The spin of six strongly repelling electrons on a seven-site cluster with 13 bonds

The seven sites have one orbital each, and the 13 bonds are 1–2–…–7, 1–4, 1–7, 2–6, 2–7, 3–7, 4–6 and 5–7. The Hamiltonian is H = −t Σ hᵢⱼ + U Σ nᵢ↑nᵢ↓, where hᵢⱼ = Σσ (c†ᵢσ cⱼσ + h.c.) hops along a bond. Here t = 1, so energies are in units of t.

This finite Hubbard model holds six electrons, and E(S) is its lowest energy with total spin S. Which spin does the ground state have at large U, and from which U on can that be proved?

Each U that suffices for the proof is rounded up, as are bounds marked ≤. Ratios come from the printed numbers.

The one-electron levels are −3.8069, −0.9100, −0.2285, 0, 0.5728, 1.5783 and 2.7943. The fully polarized state fills the lowest six, for an energy of −2.7943 at any U. There is one hole, and the product of the matrix elements −t is negative around the loop through sites 1, 2 and 7, so Nagaoka's sign condition fails. Let T be the hopping, P project on states with no doubly occupied site, and Q = 1 − P. At U = ∞ only PTP is left.

S | multiplets in P | in Q | lowest of T | lowest of PTP
0 | 35 | 455 | −9.8908 | −3.0110
1 | 63 | 525 | −9.6623 | −3.2472
2 | 35 | 105 | −8.1795 | −3.1118
3 | 7 | 0 | −2.7943 | −2.7943

The triplet wins at U = ∞, and since that state feels no repulsion, its energy E* ≈ −3.2472 is an upper bound at every U. For another spin, let γ be the height of PTP above E*, and κ the depth of T below E*, so that Q(H − E*)Q ≥ U − κ. With B = QTP, the Schur complement shows that this spin lies above E* once U > κ + ‖B(PTP − E*)⁻¹B†‖, and more crudely once U > κ + ‖B‖²/γ. For S = 2 the crude value is about 4.9323 + 17.19/0.1354. Keeping all of QHQ gives the exact U at which the spin passes E*. Each value is rounded up and verified (0.4 s in all), and covers every larger U. S = 3 has no states in Q, and stays above E*.

S | κ | γ | ‖B‖² | U that suffices: crude | with the resolvent | with all of QHQ
0 | 6.6436 | 0.2362 | 27.28 | 123 | 94.1 | 86.3
2 | 4.9323 | 0.1354 | 17.19 | 132 | 117 | 112

So the ground state is a triplet for every U ≥ 112. The crude test asks for 1.18 times that, and the resolvent for 1.04 times. The triplet's own energy is lower at finite U, and an upper bound found at one U holds for all smaller U. Using it in place of E* extends the proof a step at a time.

from U | E(1) ≤ | first other spin to reach it | proved down to U
112 | −3.4272 | 0 | 48.5
48.5 | −3.6593 | 0 | 30.7
30.7 | −3.8912 | 0 | 22.2
22.2 | −4.1259 | 0 | 17.8
17.8 | −4.3282 | 0 | 15
15 | −4.5120 | 0 | 13.1
13.1 | −4.6753 | 0 | 11.7
11.7 | −4.8240 | 0 | 10.6

Together these prove S = 1 for all U ≥ 10.6, where we stop. Uncertified values of E(S) − E*, for the spins that depend on U, are:

U | S = 0 | S = 1 | S = 2
5 | −2.855 | −3.006 | −2.350
10 | −1.654 | −1.802 | −1.296
20 | −0.747 | −0.970 | −0.607
50 | −0.167 | −0.400 | −0.165
100 | 0.032 | −0.201 | −0.015
200 | 0.134 | −0.101 | 0.060
500 | 0.195 | −0.040 | 0.105

Other electron numbers N < 7 go the same way. Near ties at U = ∞ are left undecided.

N | E* | other S | κ | γ | ‖B‖² | U with the resolvent | with all of QHQ
2 | −6.3494 (S = 0) | 1 | −1.6325 | 1.6325 | 0.00 | 0 | 0
3 | −6.3786 (S = 1/2) | 3/2 | −1.4332 | 1.4332 | 0.00 | 0 | 0
4 | −5.727 (S = 0 or 1, within 0.01) | – | – | – | – | – | –
5 | −4.9478 (S = 3/2) | 1/2 | 4.7145 | 0.0602 | 23.97 | 300 | 293
5 | the same | 5/2 | −0.5752 | 0.5752 | 0.00 | 0 | 0